Boundary terms in a cluster bound for the attractive Hubbard model on the face-centred cubic lattice at n = 7/8

Spin-½ electrons move on an infinite three-dimensional lattice. The bond vectors, in the lattice basis, are (1,0,0), (0,1,0), (0,0,1), (1,0,−1), (1,−1,0), (0,1,−1). Each site has twelve bonds.

  H = −Σ_bonds t T_ij + Σ_sites U d_i,

with T_ij = Σ_σ (c†_iσ c_jσ + h.c.), n_i = n_i↑ + n_i↓ and d_i = n_i↑ n_i↓. Here t = 1 and U = −2. There are n = 7/8 electrons per site, and e is the ground-state energy per site.

Take the cluster 001 002 010 011 101, with sites numbered 1 to 5 in that order. Sites are named by position, so 100 is the site at (1,0,0). Which equalities between the means of equivalent operators raise its lower bound on e most, once the weights of H's own terms are optimized?

Bounds are rounded outwards (lower ones down, upper ones up). Gaps and percentages come from the printed numbers.

Averaging a ground state over the lattice's symmetries keeps its energy and gives equivalent terms equal means. So if a cluster operator h has the same total coefficient, for each type of term, as one cell of H − μ Σ n_i, then e − 0.875μ = ⟨h⟩, which is at least the lowest level λ of h over all sectors of particle number and Sᶻ. Each bound has its own best μ, and a cluster's means refer to a mixture of the lowest states of h with the right density. The cluster has the bonds 12 13 14 15 24 25 34 45. Equal weights give
  h = −0.75(T_12 + T_13 + T_14 + T_15 + T_24 + T_25 + T_34 + T_45) − 0.4(d_1 + d_2 + d_3 + d_4 + d_5) − μ[0.2(n_1 + n_2 + n_3 + n_4 + n_5)],
and e ≥ −5.7167 at μ ≈ 2.50. The largest sector has 100 states. Some of the means that should agree are (uncertified)
  d_1 0.080, d_2 0.272, d_3 0.528, d_5 0.272;
  T_12 0.686, T_13 1.019, T_14 1.073, T_15 0.686, T_25 1.111;
  n_1 0.539, n_2 0.931, n_3 1.435, n_5 0.931.
The optimized weights, at μ = 1.42, round to
  h = −3.77(T_12 + T_15 + T_24 + T_45)/4 − 0.83(T_13 + T_34)/2 − 0.83 T_14 − 0.57 T_25 − 2.03(d_1 + d_4)/2 − 0.04(d_2 + d_5)/2 + 0.07 d_3 − 0.49(n_1 + n_4)/2 − 1.12(n_2 + n_5)/2 + 0.19 n_3.
With 0, 1, 2, … electrons the lowest levels are about 0.00, −3.04, −6.232, −6.236, −6.236, −6.237, −6.238, −6.224, −6.231, −5.52, −4.84. The proved minimum gives e ≥ −6.2382 + 1.42 × 0.875 = −4.9957. A separate certificate, not shown, has less rounded coefficients, and its own minimum over all particle numbers gives −4.9939.

Upper bounds come from trial states. Uncorrelated sites, filled at random so as to minimize just the on-site terms, have energy −0.875. A Hartree–Fock state with no appreciable local spins and about equal densities on all sites gives e ≤ −3.0803. Separate rods holding 13/24 of the bonds, in matrix-product states of bond dimension 50, give e ≤ −2.3152. A gap is the distance from a lower bound to −3.0803, relative to the energy −0.875 + 3.0803 = 2.2053 gained over the uncorrelated sites.

If operators F and G are equivalent in the lattice, a multiple of F − G may be added to h, and the best one forces ⟨F⟩ = ⟨G⟩. Below, operators are averaged over the permutations generated by (1 4). We write S_i for the spin at i, P_ij = c†_i↑ c†_i↓ c_j↓ c_j↑ + h.c., X_ij = Σ_σ (c†_iσ c_jσ + h.c.) n_i,−σ, Y_ij = Σ_σ (c†_iσ c_jσ + h.c.)(n_i,−σ − n_j,−σ)², S_ij = ½ c†_i σ c_j + h.c. (σ being the Pauli matrices) and R_kij = c†_k↑ c†_k↓ (c_i↓ c_j↑ + c_j↓ c_i↑) + h.c. For the five types of operator whose means disagree most, among simple ones on up to three orbitals, imposing just the most violated relation gives
  n_3 T_14 − n_1 T_34, with mean 0.662: e ≥ −4.9898;
  R_134 − R_314, with mean 0.616: e ≥ −4.9827;
  X_13 − X_14, with mean 0.262: e ≥ −4.9163;
  d_1 T_45 − d_1 T_34, with mean 0.250: e ≥ −4.9904;
  n_1 n_2 n_5 − n_1 n_3 n_4, with mean 0.241: e ≥ −4.9935.
Each step below makes such trials and keeps the best, reoptimizing all coefficients. An arrow is a translation, and ~ another symmetry.
step | F | G | their sites | ⟨F⟩, ⟨G⟩ before | both after | lower bound | its rise as a share of the starting gap
1 | X_13 | X_14 | 001 010 ~ 001 011 | 0.414, 0.152 | 0.148 | −4.9163 | 4.1%
2 | P_14 | P_13 | 001 011 ~ 001 010 | 0.191, −0.087 | 0.146 | −4.8920 | 1.3%
3 | n_3 T_14 | n_1 T_34 | 010 001 011 ~ 001 010 011 | 0.754, 0.376 | 0.533 | −4.8886 | 0.2%
4 | X_31 | X_25 | 010 001 ~ 002 101 | 0.363, 0.241 | 0.362 | −4.8886 | 0%
5 | X_31 | X_21 | 010 001 ~ 002 001 | 0.362, 0.268 | 0.310 | −4.8824 | 0.3%
6 | S_1·S_25 | S_3·S_14 | 001 002 101 ~ 010 001 011 | −0.003, −0.130 | −0.118 | −4.8806 | 0.1%
7 | Y_25 | Y_15 | 002 101 ~ 001 101 | 0.474, 0.382 | 0.421 | −4.8804 | 0.01%
8 | X_35 | X_53 | 010 101 ~ 101 010 | −0.216, −0.286 | −0.304 | −4.8793 | 0.1%

Optimizing the weights of H's terms imposes 10 relations and gives −4.9939. Whole families add to that:
family | more relations | lower bound | share of that gap closed
+ X_ij | 10 | −4.8792 | 6.0%
+ S_k·S_ij | 10 | −4.9624 | 1.6%
+ n_k S_i·S_j | 10 | −4.9630 | 1.6%
+ d_i d_j | 4 | −4.9651 | 1.5%
+ R_kij | 10 | −4.9656 | 1.5%
+ S_i·S_j | 4 | −4.9724 | 1.1%
+ n_i d_j | 10 | −4.9737 | 1.1%
+ n_k T_ij | 10 | −4.9795 | 0.8%
+ d_k T_ij | 10 | −4.9807 | 0.7%
+ n_i n_j | 4 | −4.9865 | 0.4%
+ Y_ij | 4 | −4.9891 | 0.3%
+ d_k S_i·S_j | 10 | −4.9896 | 0.2%
+ P_ij | 4 | −4.9903 | 0.2%
+ the families on up to two orbitals together | 40 | −4.8720 | 6.4%
+ the families on up to three orbitals together | 103 | −4.8697 | 6.5%
The first eight families' largest mismatches at the optimized weights are X_13 0.414 against X_14 0.152; S_1·S_34 −0.053 against S_1·S_24 −0.122; n_1 S_3·S_4 −0.007 against n_3 S_1·S_4 −0.088; d_2 d_5 0.099 against d_1 d_3 0.023; R_134 0.347 against R_314 −0.269; S_1·S_2 −0.053 against S_2·S_5 −0.091; n_2 d_5 0.250 against n_3 d_1 0.088; n_3 T_14 0.867 against n_1 T_34 0.205.
The family n_k n_i n_j, with three relations, gains next to nothing alone and has no row. The last row took 3 s from a warm start, and the eight chosen relations reach 92% of its gain over their starting point.

The gap 1.7894 of the best bound splits among the terms of H by the difference of their uncertified means:
term | coefficient per site | mean in the bound | in the best trial state | part of the gap
d_i | −2 | 0.2116 | 0.1914 | 0.040
T_ij | −6 | 0.7411 | 0.4496 | 1.749

Result: −4.8697 ≤ e ≤ −3.0803, a gap of 81%. The lower bound comes from adding the families on up to three orbitals together, by a separate certificate that is not shown.